Bounds on He₄⁶⁺ (centred triangle, R = 0.8 bohr) carried over from other molecules

Two electrons move in the continuum around fixed nuclei: He(2), He(3) and He(4) form an equilateral triangle, at a distance R from He(1) at its centre, where R = 0.8. In atomic units Ĥ = h₁ + h₂ + 1/r₁₂, with h = −∇²/2 − 2/r_He(1) − 2/r_He(2) − 2/r_He(3) − 2/r_He(4). Energies omit the nuclear repulsion, 3·4/0.8 + 3·4/1.386 ≈ 23.66. The point group is D3h, with He(1) at (0, 0, 0), He(2) at (0.80, 0, 0), He(3) at (−0.40, 0.69, 0) and He(4) at (−0.40, −0.69, 0). How well do certified results for other charges and sizes bound the energy E of its lowest singlet and triplet, with no new integral?

Bounds are rounded outwards (lower ones down, upper ones up), with L/κ and its weighted sum rounded down and the cost of missing charge up. Percentages come from the printed numbers.

Let another molecule have the certified lower bound L, and fit on some of these centres when enlarged κ times. Scaling gives κT − ΣZ/r + 1/r₁₂ ≥ L/κ with its charges Z, where T is the kinetic energy. Averaging over equivalent placings shares those charges out. From a library of solved molecules of comparable charge and size, a linear program picks some, with weights w that use no more repulsion than Ĥ has (Σw ≤ 1), and leave a share t = 1 − Σwκ ≥ 0 of T. If charges totalling z are missing once w is rounded down, they and tT are bounded like a hydrogenic atom, which costs z²/t for singlets and 5z²/(8t) for triplets. Then E is at least Σ wL/κ less that cost. Each row names a molecule, its charges and the centres that it is put on, and κ is the first two centres' distance here over that in the molecule (rounded up if irrational).

singlets of diatomics | L | κ | Z at He(1) | Z at He(2) | L/κ | w
Li₂⁴⁺ (3, 3) on He(1), He(2) | −13.512 | 0.8/1.25 = 0.64 | 3 | 1 | −21.113 | 0.656
Be₂⁶⁺ (4, 4) on He(1), He(2) | −26.344 | 0.8/0.8 = 1 | 4 | 4/3 | −26.344 | 0.007
B₂⁸⁺ (5, 5) on He(2), He(3) | −32.327 | 1.385641/1.25 ≈ 1.10852 | 0 | 10/3 | −29.163 | 0.015
C₂¹⁰⁺ (6, 6) on He(2), He(3) | −50.861 | 1.385641/0.8 ≈ 1.73206 | 0 | 4 | −29.365 | 0.32
weighted sum |  | 0.997727 | 1.996 | 2993/1500 | −23.8688 | 0.998

With z = 0.004 + 3·7/1500 and t = 0.002273, E ≥ −23.8688 − 0.1426 = −24.0114.

singlets of up to three centres | L | κ | Z at He(1) | Z at He(2) | L/κ | w
He₃⁴⁺ (2, 2, 2) on He(2), He(1), He(3) | −9.817 | 0.8/1.25 = 0.64 | 2 | 4/3 | −15.340 | 0.547
Li₃⁷⁺ (3, 3, 3) on He(2), He(1), He(3) | −23.400 | 0.8/0.8 = 1 | 3 | 2 | −23.400 | 0.016
Be₃¹⁰⁺ (4, 4, 4) on He(2), He(1), He(3) | −54.021 | 0.8/0.4 = 2 | 4 | 8/3 | −27.011 | 0.213
Li₃⁷⁺ (3, 3, 3) on He(2), He(3), He(4) | −17.318 | 1.385641/1.5 ≈ 0.92377 | 0 | 3 | −18.748 | 0.222
weighted sum |  | 0.99715694 | 1.994 | 2993/1500 | −18.6808 | 0.998

With z = 0.006 + 3·7/1500 and t = 0.00284306, E ≥ −18.6808 − 0.1407 = −18.8215.

singlets of up to four centres | L | κ | Z at He(1) | Z at He(2) | L/κ | w
He₃H⁵⁺ (1, 2, 2, 2) on He(1), He(2), He(3), He(4) | −13.264 | 0.8/0.8 = 1 | 1 | 2 | −13.264 | 0.418
HeH₃³⁺ (2, 1, 1, 1) on He(1), He(2), He(3), He(4) | −8.586 | 0.8/1 = 0.8 | 2 | 1 | −10.733 | 0.29
Li₄¹⁰⁺ (3, 3, 3, 3) on He(1), He(2), He(3), He(4) | −30.011 | 0.8/0.8 = 1 | 3 | 3 | −30.011 | 0.29
weighted sum |  | 0.94 | 1.868 | 1.996 | −17.3602 | 0.998

With z = 0.132 + 3·0.004 and t = 0.06, E ≥ −17.3602 − 0.3456 = −17.7058. From above, the library's best singlet trial function for this shape, that of HeH₃³⁺ (2, 1, 1, 1) on He(1), He(2), He(3), He(4), with κ = 0.8, has T ≤ 3.899, 1/r₁₂ ≤ 1.149 and Σ1/r ≥ 3.855 at He(1) and 1.973 at He(2)/He(3)/He(4), so E ≤ 3.899/0.8² + (1.149 − 2·3.855 − 6·1.973)/0.8 ≤ −16.906.

triplets of diatomics | L | κ | Z at He(1) | Z at He(2) | L/κ | w
BeLi⁵⁺ (4, 3) on He(1), He(2) | −19.152 | 0.8/0.8 = 1 | 4 | 1 | −19.152 | 0.338
Be₂⁶⁺ (4, 4) on He(2), He(3) | −20.686 | 1.385641/1.5 ≈ 0.92377 | 0 | 8/3 | −22.394 | 0.559
CB⁹⁺ (6, 5) on He(1), He(2) | −46.157 | 0.8/0.6 = 4/3 | 6 | 5/3 | −34.618 | 0.07
NB¹⁰⁺ (7, 5) on He(1), He(2) | −57.028 | 0.8/0.5 = 1.6 | 7 | 5/3 | −35.643 | 0.032
weighted sum |  | 299676229/300000000 | 1.996 | 1499/750 | −22.5555 | 0.999

With z = 0.004 + 3·1/750 and t = 323771/300000000, E ≥ −22.5555 − 0.0371 = −22.5926.

triplets of up to three centres | L | κ | Z at He(1) | Z at He(2) | L/κ | w
LiHe₂⁵⁺ (2, 3, 2) on He(2), He(1), He(3) | −13.458 | 0.8/1 = 0.8 | 3 | 4/3 | −16.823 | 0.269
BeHe₂⁶⁺ (2, 4, 2) on He(2), He(1), He(3) | −21.627 | 0.8/0.6 = 4/3 | 4 | 4/3 | −16.221 | 0.298
He₃⁴⁺ (2, 2, 2) on He(2), He(3), He(4) | −7.643 | 1.385641/2 ≈ 0.69283 | 0 | 2 | −11.032 | 0.054
Li₃⁷⁺ (3, 3, 3) on He(2), He(3), He(4) | −16.639 | 1.385641/1.5 ≈ 0.92377 | 0 | 3 | −18.013 | 0.378
weighted sum |  | 74934841/75000000 | 1.999 | 1.998 | −16.7639 | 0.999

With z = 0.001 + 3·0.002 and t = 65159/75000000, E ≥ −16.7639 − 0.0353 = −16.7992.

triplets of up to four centres | L | κ | Z at He(1) | Z at He(2) | L/κ | w
He₃H⁵⁺ (1, 2, 2, 2) on He(1), He(2), He(3), He(4) | −11.734 | 0.8/0.8 = 1 | 1 | 2 | −11.734 | 0.5
LiH₃⁴⁺ (3, 1, 1, 1) on He(1), He(2), He(3), He(4) | −11.259 | 0.8/0.8 = 1 | 3 | 1 | −11.259 | 0.25
Li₄¹⁰⁺ (3, 3, 3, 3) on He(1), He(2), He(3), He(4) | −27.092 | 0.8/0.8 = 1 | 3 | 3 | −27.092 | 0.25
weighted sum |  | 1 | 2 | 2 | −15.4548 | 1

No charge is missing, so E ≥ −15.4548. From above, the library's best triplet trial function for this shape, that of He₃H⁵⁺ (1, 2, 2, 2) on He(1), He(2), He(3), He(4), with κ = 1, has T ≤ 5.659, 1/r₁₂ ≤ 0.774 and Σ1/r ≥ 2.874 at He(1) and 2.548 at He(2)/He(3)/He(4), so E ≤ 5.659 + (0.774 − 2·2.874 − 6·2.548) ≤ −14.603.

Solving this system directly shows the losses. In brackets is each bound's distance from the direct upper bound, relative to the ionization energy (the ion's ground energy, from a separate trial function, less this level's upper bound: −9.285 + 17.127 = 7.842 for ¹A₁′, −9.285 + 14.875 = 5.590 for ³E′):

spin | direct enclosure | direct, without electron repulsion | carried lower bounds | carried upper bound
singlet | [−17.12770629, −17.12770254] | −18.572 (18%) | −24.0114 (88%), −18.8215 (22%), −17.7058 (7.4%) | −16.906 (2.8%)
triplet | [−14.8751593, −14.8751297] | −15.779 (16%) | −22.5926 (138%), −16.7992 (34%), −15.4548 (10%) | −14.603 (4.9%)

The carried bounds alone put the triplet at least 1.4512 above the singlet.